Thermal magnetization of the spin-½ transverse-field Ising antiferromagnet on the chain of linked squares at T = 4

The infinite chain of linked squares has sites A, B, C and D in each cell (x). The bonds are A–B, A–C, A–D(−1), B–D, C–D and their translates, where a bare letter means cell 0. Each site has Pauli matrices X, Y, Z, and H is the sum of XᵢXⱼ over bonds and −Zᵢ over sites. Bound ⟨Z₁⟩, where spin 1 is on A, in any equilibrium state at temperature T = 4 that has all of H's symmetries.

Bounds are rounded outwards (lower ones down, upper ones up), unless marked "about". Gaps come from the printed numbers.

In equilibrium no local operator a can lower the free energy, which gives the energy–entropy balance ⟨a†[H,a]⟩/T ≥ ⟨a†a⟩ ln(⟨a†a⟩/⟨aa†⟩). The right side is convex, and so at least its tangent (1 + t)⟨a†a⟩ − c⟨aa†⟩ whenever c ≥ eᵗ.

Number the nearby sites 2 = B, 3 = C, 4 = D(−1), 5 = D. Then [H, X₁] = −2iY₁ and [H, Z₁] = −2iY₁X₂ − 2iY₁X₃ − 2iY₁X₄, and so on. Symmetry, with complex conjugation, reduces the averages needed below to m₁ = ⟨Z₁⟩, m₂ = ⟨X₁X₂⟩ and m₃ = ⟨X₁X₄⟩. Each inequality is scaled to whole numbers.

For a lower bound:
a = X₁ has ⟨a†a⟩ = 1, ⟨aa†⟩ = 1 and ⟨a†[H,a]⟩ = 2m₁, and with t = 0, c = 1 gives m₁ ≥ 0.
So m₁ ≥ 0.

For an upper bound:
a = X₁ − iY₁ has ⟨a†a⟩ = 2 + 2m₁, ⟨aa†⟩ = 2 − 2m₁ and ⟨a†[H,a]⟩ = 4 + 4m₁ − 4m₂ − 2m₃, and with t = 1, c = 11/4 gives 5 − 17m₁ − 2m₂ − m₃ ≥ 0.
As no m exceeds 1 in size, m₁ ≤ 8/17, about 0.471.

Imposing this for every a on k connected sites, at 12 equally spaced t up to ±1.1, with stationarity and positive density matrices on k + 1 sites, is a semidefinite program. Gaps are relative to a 14-site cluster's uncertified 0.23.
k | shapes of k sites | unknown averages | m₁ ≥ | m₁ ≤ | gap | time
1 | 2 | 8 | 0.109 | 0.400 | 127% | 0.1 s
2 | 2 | 34 | 0.164 | 0.301 | 60% | 0.3 s
3 | 3 | 154 | 0.189 | 0.277 | 38% | 3 s

At k = 3, the range is [−0.897, 0.897] without the balance inequalities, [0.189, 0.464] with only the negative t, [0.156, 0.278] with only the positive t, and [0.185, 0.281] with four t up to ±0.9. Leaving out stationarity gives [0.177, 0.288]. At other temperatures, with the t spaced to suit, it is [0.058, 0.066] at T = 16, [0.110, 0.136] at T = 8, [0.272, 0.504] at T = 2 and [0.306, 0.713] at T = 1.